Sharing out the kinetic energy in H₈⁷⁺ as a piece of the square lattice

Nuclei 1–8, each of charge 1, are fixed in the xy plane at (0,0), (0,1), (0,2), (1,1), (2,1), (3,0), (3,1) and (3,2), in units of 0.5. An electron in ℝ³, at distances r₁, …, r₈ from them, has H = −½Δ − 1/r₁ − … − 1/r₈ in atomic units. How well do fragments of fewer than 8 nuclei bound its ground energy E from below?

Bounds are rounded outwards (lower ones down, upper ones up). Gaps, and the percentages of them closed, come from the printed bounds.

The point group D₂h makes the sites within {1,3,6,8}, {2,7} and {4,5} equivalent. The distances are
site | to 1 | to 2 | to 3 | to 4 | to 5 | to 6 | to 7 | to 8
1 | 0 | 0.5 | 1 | 0.707 | 1.12 | 1.5 | 1.58 | 1.80
2 | 0.5 | 0 | 0.5 | 0.5 | 1 | 1.58 | 1.5 | 1.58
4 | 0.707 | 0.5 | 0.707 | 0 | 0.5 | 1.12 | 1 | 1.12

If H is an average of Hamiltonians with charges on fewer sites, E is at least the average of their ground energies, since H's ground state is a trial state for each of these fragments. If each fragment's weight is shared among its images under D₂h, it's enough to match the total charges 4 on {1,3,6,8}, 2 on {2,7} and 2 on {4,5}. Single atoms do best with charge 8 each and the weights 1/2, 1/4 and 1/4, which gives E ≥ −32. For more sites, a search with linear programs picks weights, and charges in steps of 0.5. Beyond pairs it skips some sets of sites, favouring the most spread out. Pairs are certified in spheroidal coordinates, larger fragments by Birman–Schwinger.

With nearest-neighbour pairs:
−½Δ − 5/r₁ − 2.5/r₂ (sites 0.5 apart) ≥ −17.74, weight 4/5
−½Δ − 5/r₄ − 5/r₅ (sites 0.5 apart) ≥ −24.85, weight 1/5
The charges add up: (4/5)(5) = 4 on {1,3,6,8}; (4/5)(2.5) = 2 on {2,7}; (1/5)(10) = 2 on {4,5}. So E ≥ −(4/5)(17.74) − (1/5)(24.85) ≥ −19.17.

With all pairs:
−½Δ − 4/r₁ − 4/r₅ (sites 1.12 apart) ≥ −12.14, weight 1/2
−½Δ − 4/r₁ − 4/r₈ (sites 1.80 apart) ≥ −10.30, weight 1/4
−½Δ − 4/r₂ − 4/r₇ (sites 1.5 apart) ≥ −10.86, weight 1/4
The charges add up: (1/2)(4) + (1/4)(8) = 4 on {1,3,6,8}; (1/4)(8) = 2 on {2,7}; (1/2)(4) = 2 on {4,5}. So E ≥ −(1/2)(12.14) − (1/4)(10.30) − (1/4)(10.86) ≥ −11.36.

With triples:
−½Δ − 2.5/r₁ − 2.5/r₃ − 3/r₅ (sites 1, 1.12, 1.12 apart) ≥ −9.75, weight 1/3
−½Δ − 2.5/r₁ − 2.5/r₃ − 3/r₇ (sites 1, 1.58, 1.58 apart) ≥ −8.35, weight 4/15
−½Δ − 2.5/r₁ − 2.5/r₄ − 3/r₇ (sites 0.707, 1.58, 1 apart) ≥ −10.01, weight 2/5
The charges add up: (1/3)(5) + (4/15)(5) + (2/5)(2.5) = 4 on {1,3,6,8}; (4/15)(3) + (2/5)(3) = 2 on {2,7}; (1/3)(3) + (2/5)(2.5) = 2 on {4,5}. So E ≥ −(1/3)(9.75) − (4/15)(8.35) − (2/5)(10.01) ≥ −9.49.

With quadruples:
−½Δ − 2/r₁ − 2/r₃ − 1.5/r₅ − 2/r₇ (sites 1, 1.12, 1.58, 1.12, 1.58, 0.5 apart) ≥ −7.98, weight 1/7
−½Δ − 2/r₁ − 2/r₃ − 2/r₅ − 1.5/r₇ ≥ −8.23, weight 2/7
−½Δ − 2/r₁ − 2.5/r₃ − 2/r₅ − 2/r₇ ≥ −9.62, weight 3/7
−½Δ − 2.5/r₁ − 2.5/r₄ − 3/r₇ (sites 0.707, 1.58, 1 apart) ≥ −10.01, weight 1/7
The charges add up: (1/7)(4) + (2/7)(4) + (3/7)(4.5) + (1/7)(2.5) = 4 on {1,3,6,8}; (1/7)(2) + (2/7)(1.5) + (3/7)(2) + (1/7)(3) = 2 on {2,7}; (1/7)(1.5) + (2/7)(2) + (3/7)(2) + (1/7)(2.5) = 2 on {4,5}. So E ≥ −(1/7)(7.98) − (2/7)(8.23) − (3/7)(9.62) − (1/7)(10.01) ≥ −9.05.

All 8 nuclei together, with 14 Sturmian shells each, give −8.6728 ≤ E ≤ −8.6699 in 2.7 s. Gaps are measured from −8.6699.
fragments | site sets tried | lower | gap/(−E) | previous gap closed | added time
atoms | 3 | −32 | 269% | – | –
nearest-neighbour pairs | 3 | −19.17 | 121% | 55% | 0.4 s
all pairs | 11 | −11.36 | 31% | 74% | 0.6 s
triples | 11 | −9.49 | 9.5% | 70% | 25 s
quadruples | 12 | −9.05 | 4.4% | 54% | 24 s

By weight, the chosen pairs are 1.39 apart, against 1.04 over all 28 pairs. Searching again without one pair and its equivalents takes −11.36 to −11.52 for {1,5}, −11.41 for {1,8} and −11.41 for {2,7}. The pair bound lets each fragment choose its own state, with these uncertified moments:
state | ⟨−½Δ⟩ | ⟨1/r⟩ at 1,3,6,8 | ⟨1/r⟩ at 2,7 | ⟨1/r⟩ at 4,5
{1,5}, charges 4, 4 | 6.99 | 2.39 | – | 2.39
{1,8}, charges 4, 4 | 7.65 | 2.24 | – | –
{2,7}, charges 4, 4 | 7.34 | – | 2.27 | –
all 8 | 2.6 | 1.15 | 1.41 | 1.92
On average they pay 7.24 of kinetic energy for 18.6 of attraction, where the real state pays 2.6 for 11.3.